A Delsarte–Yudin test of an eigenspace embedding of the point graph of a generalized hexagon of order (1, 4) as a ground state of 1/r³ on S¹⁹

N = 42 classical particles lie on the unit sphere in ℝ²⁰, and r is the chord between two. The energy E sums 1/r³ over all 861 pairs, and E₀ is its minimum. The candidate is the vertices of the point graph of a generalized hexagon of order (1, 4), which is distance-regular with intersection array {5, 4, 4; 1, 1, 5}, projected on the eigenspace −2 of its adjacency matrix and normalized.

Bounds are rounded outwards (lower ones down, upper ones up). Unlike other decimals, differences from a bound (also as percentages) use its printed value.

A vertex has 5, 20, 16 others at graph distances 1, 2, 3. The eigenvalue equation for the inner products t_i at distance i reads 5t₁ = −2, 1 + 4t₂ = −2t₁, t₁ + 4t₃ = −2t₂, so they are −2/5, −1/20, 1/8. Their squares sum to 21/10 over all vertices, which confirms the dimension 42/(21/10) = 20.

With t = x·y = 1 − r²/2, a pair has f(t) = 1/(2 − 2t)^(3/2). The zonal polynomials of S¹⁹ are P₁ = t, P₂ = (20t² − 1)/19, P₃ = (22t³ − 3t)/19, P₄ = (176t⁴ − 44t² + 1)/133, P₅ = (208t⁵ − 80t³ + 5t)/133, … Decimals are calculated from unrounded values, and then rounded.
t | partners n | f | P₂ | P₃ | P₄ | P₅
−2/5 | 5 | 0.21343 | 11/95 | −26/2375 | −137/11875 | 442/59375
−1/20 | 20 | 0.3286 | −1/20 | 31/4000 | 67/10000 | −361/200000
1/8 | 16 | 0.43196 | −11/304 | −85/4864 | 13/4864 | 139/38912
So E/N = ½ Σ n f = 7.2753. The candidate's structure factors S_k = 1 + Σ n P_k are S₁ = 0, S₂ = 0, S₃ = 6237/7600, S₄ = 1701/1520, S₅ = 1.0583, so it's a 2-design. Any configuration's S_k are sums of squares, and for h = Σ c_k P_k,
2E/N = 42c₀ − h(1) + Σ n (f − h) + Σ_(k≥1) c_k S_k.
A bound needs h ≤ f and c₁, c₂, … ≥ 0.

Interpolating f at its own −2/5, −2/5, −1/20, −1/20, 1/8, 1/8 gives Newton coefficients 0.21343, 0.22868, 0.28679, 0.32655, 0.43509, 0.55947, and h = 0.39262 + 0.65396 P₁ + 0.83614 P₂ + 0.86886 P₃ + 0.65645 P₄ + 0.35774 P₅. It proves E₀/N ≥ 6.362, and misses the candidate by (c₃S₃ + c₄S₄ + c₅S₅)/2 ≈ 0.913.

In an ideal 3-design, the 41 partners would have Σt = −1, Σt² = 11/10, Σt³ = −1. Gauss quadrature puts them at the roots of 210t² + 190t − 1, that is at −0.91, 0.0052, with weights 1.33, 39.67. Let h touch f nearby. The divided differences of f at −6/7, −6/7, 0, 0 are
order 0: 0.1397, 0.1397, 0.35355, 0.35355
order 1: 0.11283, 0.2495, 0.53033
order 2: 0.15944, 0.32764
order 3: 0.19622
Newton's products expand as
t + 6/7 = 6/7 + P₁
(t + 6/7)² = 769/980 + (12/7) P₁ + (19/20) P₂
(t + 6/7)²t = 3/35 + (939/1078) P₁ + (57/35) P₂ + (19/22) P₃
So h = 0.37834 + 0.55709 P₁ + 0.47104 P₂ + 0.16947 P₃. The slack f − h = (t + 6/7)²t² f⁽⁴⁾(ξ)/24 is nonnegative, like every derivative of f. Hence E₀/N ≥ (42c₀ − h(1))/2 ≈ (42 × 0.37834 − 1.5759)/2, and
7.157 ≤ E₀/N ≤ 7.276.

These bounds differ by 0.119, which is 15% of the 0.819 saved over random positions. Of the slack, 11.1% comes from t = −2/5, 3.0% from t = −1/20, 27.0% from t = 1/8 and 58.9% from S₃. The candidate is not a ground state: numerical descent reaches a verified E/N ≤ 7.167, which is below the candidate's E/N by 0.108, or 91% of the gap. So 7.157 ≤ E₀/N ≤ 7.167.

Lower degrees give 6.99 (degree 1, contacts at −0.024) and 7.14 (degree 2, contacts at −1, 0.003).